Bose–Hubbard model on the rectangular lattice at fixed chemical potential: moment bootstrap

Each site of the infinite rectangular lattice holds any number of bosons, n = b†b. A site has 2 horizontal bonds and 2 vertical bonds.
H = −Σ_horizontal (b_i†b_j + h.c.) − 2 Σ_vertical (b_i†b_j + h.c.) + 5 Σ n_i(n_i − 1) − 9 Σ n_i.
Bound e, the lowest energy per site over all particle numbers.

Bounds and proved ranges are rounded outwards (lower ends down, upper ends up). Gaps come from the rounded bounds.

For a first lower bound, dropping (b_i − b_j)†(b_i − b_j) ≥ 0 from every bond leaves 5n(n − 1) − 15n on each site. For n = 0, 1, 2, … this convex function starts 0, −15, −20, −15, 0, so e ≥ −20.

Trial states give the upper bounds −14.897 from a mean-field product with ⟨n⟩ = 1.82 and |⟨b⟩| = 1.24; −15.030 from a product of clusters of 4 sites.

The bootstrap works with the moments of a large periodic lattice's ground state, which stays a ground state when averaged over the space group, complex conjugation and the global phase. Let 1 be a neighbour of site 0 across a horizontal bond and 2 be a neighbour across a vertical bond, and average over the choices. Then
e = −9⟨n⟩ + 5⟨b†²b²⟩ − 2⟨b₀†b₁⟩ − 4⟨b₀†b₂⟩.
Minimizing this under constraints that the ground state obeys gives a lower bound. For any operators O, the matrix ⟨O†O′⟩ is positive (positivity), and ⟨[H, O]⟩ = 0 (stationarity). As no O can lower the energy, the matrix G(O, O′) = ½⟨O†[H, O′] + O′†[H, O]⟩ is positive too (stability). For example,
G(b, b) = 9⟨n⟩ − 10⟨b†²b²⟩ + 2⟨b₀†b₁⟩ + 4⟨b₀†b₂⟩
G(b†, b†) = −9 + 11⟨n⟩ + 10⟨b†²b²⟩ − 2⟨b₀†b₁⟩ − 4⟨b₀†b₂⟩
G(n, n) = 2⟨b₀†b₁⟩ + 4⟨b₀†b₂⟩
G(b², b²) = 8⟨b†²b²⟩ − 20⟨b†³b³⟩ + 4⟨b₀†²b₀b₁⟩ + 8⟨b₀†²b₀b₂⟩
G(b†b², b†b²) = −⟨b†²b²⟩ − 21⟨b†³b³⟩ − 10⟨b†⁴b⁴⟩ + 4⟨b₀†²b₀b₁⟩ + 8⟨b₀†²b₀b₂⟩ + 2⟨b₀†³b₀²b₁⟩ + 4⟨b₀†³b₀²b₂⟩
G(b†², b†²) = −16 + 88⟨n⟩ + 112⟨b†²b²⟩ + 20⟨b†³b³⟩ − 8⟨b₀†b₁⟩ − 16⟨b₀†b₂⟩ − 4⟨b₀†²b₀b₁⟩ − 8⟨b₀†²b₀b₂⟩
G(b, b†b²) = −⟨b†²b²⟩ − 10⟨b†³b³⟩ + 2⟨b₀†²b₀b₁⟩ + 4⟨b₀†²b₀b₂⟩

The first rung is positivity for the operators 1, b₀², b₀³, and b, b† and n on site 0 and its 4 neighbours. Later rungs add stationarity and stability, which grow with the moments in use, and these groups of operators with their adjoints (not counting any that the first rung has):
hops (8 operators): b_i†b_j, n_j on bonds at site 0
far (40 operators): b within three steps
two-step (28 operators): b_i†b_k for two-step paths that contain site 0
cubics (42 operators): b_i, n_i b_i, n_i b_j, b_i†b_j² on the hops' bonds
pairs (17 operators): b_i², b_i b_j there
quartics (25 operators): b_i†²b_i², b_i†²b_i b_j, n_i n_j there
integers: ⟨O†(n₀ − m)(n₀ − m − 1)O′⟩ is positive, for m = 0…3 and O of degree 2 or less
Each dual certificate is checked in interval arithmetic. Its residual is controlled by a priori bounds ⟨b†ᵏbᵏ⟩ ≤ 2.5, 3.8, 4.5, 4.4, … for k = 1, 2, …, which follow from G(bᵏ, bᵏ) ≥ 0.

Each row keeps the earlier constraints. Where there was a choice, the first column shows the gap that each candidate would leave, and the best was taken. Gaps to −15.030 are relative to the size of the best trial state's hopping energy, which is 9.27.
gap if added | added | moments | largest matrix | e ≥ | gap | seconds (other candidates excluded)
– | first rung | 13 | 6 | −20.001 | 54% | 0.03
– | stationarity and stability | 22 | 6 | −20.001 | 54% | 0.03
hops 12%, far 54%, two-step 28%, cubics 19%, pairs 54%, quartics 40%, integers 54% | hops | 98 | 14 | −16.144 | 12% | 0.06
far 12%, two-step 8.7%, cubics 8.2%, pairs 9.3%, quartics 7.3%, integers 12% | quartics | 229 | 39 | −15.703 | 7.3% | 0.2
far 7.2%, two-step 5.0%, cubics 6.5%, pairs 7.3%, integers 7.0% | two-step | 480 | 67 | −15.498 | 5.0% | 0.5
far 4.9%, cubics 4.5%, pairs 5.0%, integers 5.0% | cubics | 720 | 67 | −15.449 | 4.5% | 1
far 3.4%, pairs 4.5%, integers 4.5% | far | 1118 | 67 | −15.347 | 3.4% | 4
pairs 3.4%, integers 3.4% | integers | 1138 | 67 | −15.346 | 3.4% | 5
– | pairs | 1138 | 67 | −15.346 | 3.4% | 6
The last rung has 130 stationarity equations. Its gap is 8.2%* without quartics, 6.7% without stability, 4.8% without cubics, 4.5% without hops, 4.5% without far, 4.4% without two-step, 3.5% without stationarity and still 3.4% without integers or without pairs. An asterisk means that the solver stalled short of the optimum, and the entry is the best that was certified with those constraints or some of them.

Some optimal moments of the first and last rungs follow. They are uncertified, and quantities at an optimum use their unrounded values. Extremizing a moment on the last rung, with the energy held below the best trial state's, proves a range for it. A dash marks a first-rung moment that isn't in e, or a range that wasn't calculated.
moment | first rung | last rung | proved range
⟨n⟩ | 2.00 | 1.83 | 1.72 to 1.93
⟨b†²b²⟩ | 2.00 | 2.11 | 1.82 to 2.39
⟨b₀†b₁⟩ | 2.00 | 1.53 | 1.26 to 1.64
⟨b₀†b₂⟩ | 2.000 | 1.584 | –
⟨n₀n₁⟩ | – | 3.294 | –
⟨b†³b³⟩ | – | 1.312 | –
At the last optimum, G(b, b†b²)² ≤ G(b, b) G(b†b², b†b²) reads 1.42² ≤ 4.79 × 4.71. The density is strictly between 1 and 2, which excludes a Mott insulator of integer filling. In all, −15.346 ≤ e ≤ −15.030. Fitted to the last rung's moments, the operator A ≈ b₀ + 0.72n₀b₀ − 0.29 Σ_horizontal b_j − 0.65 Σ_vertical b_j + 0.042n₀ Σ_horizontal b_j + 0.093n₀ Σ_vertical b_j − 0.069 Σ_horizontal n_j b_j − 0.16 Σ_vertical n_j b_j has ⟨A†A⟩ = 0.011 before rounding, against 1.8 for its first term alone, so its square is a nearly tight constraint.

With stationarity, stability, hops, quartics and two-step added, at other chemical potentials:
coefficient of Σ n | e ≥ | trial state's e | ⟨n⟩
−4 | −7.60 | −7.22 | 1.03 to 1.46
−13/2 | −11.22 | −10.79 | 1.30 to 1.73
−23/2 | −20.43 | −19.91 | 1.83 to 2.25
−14 | −26.00 | −25.45 | 2.09 to 2.51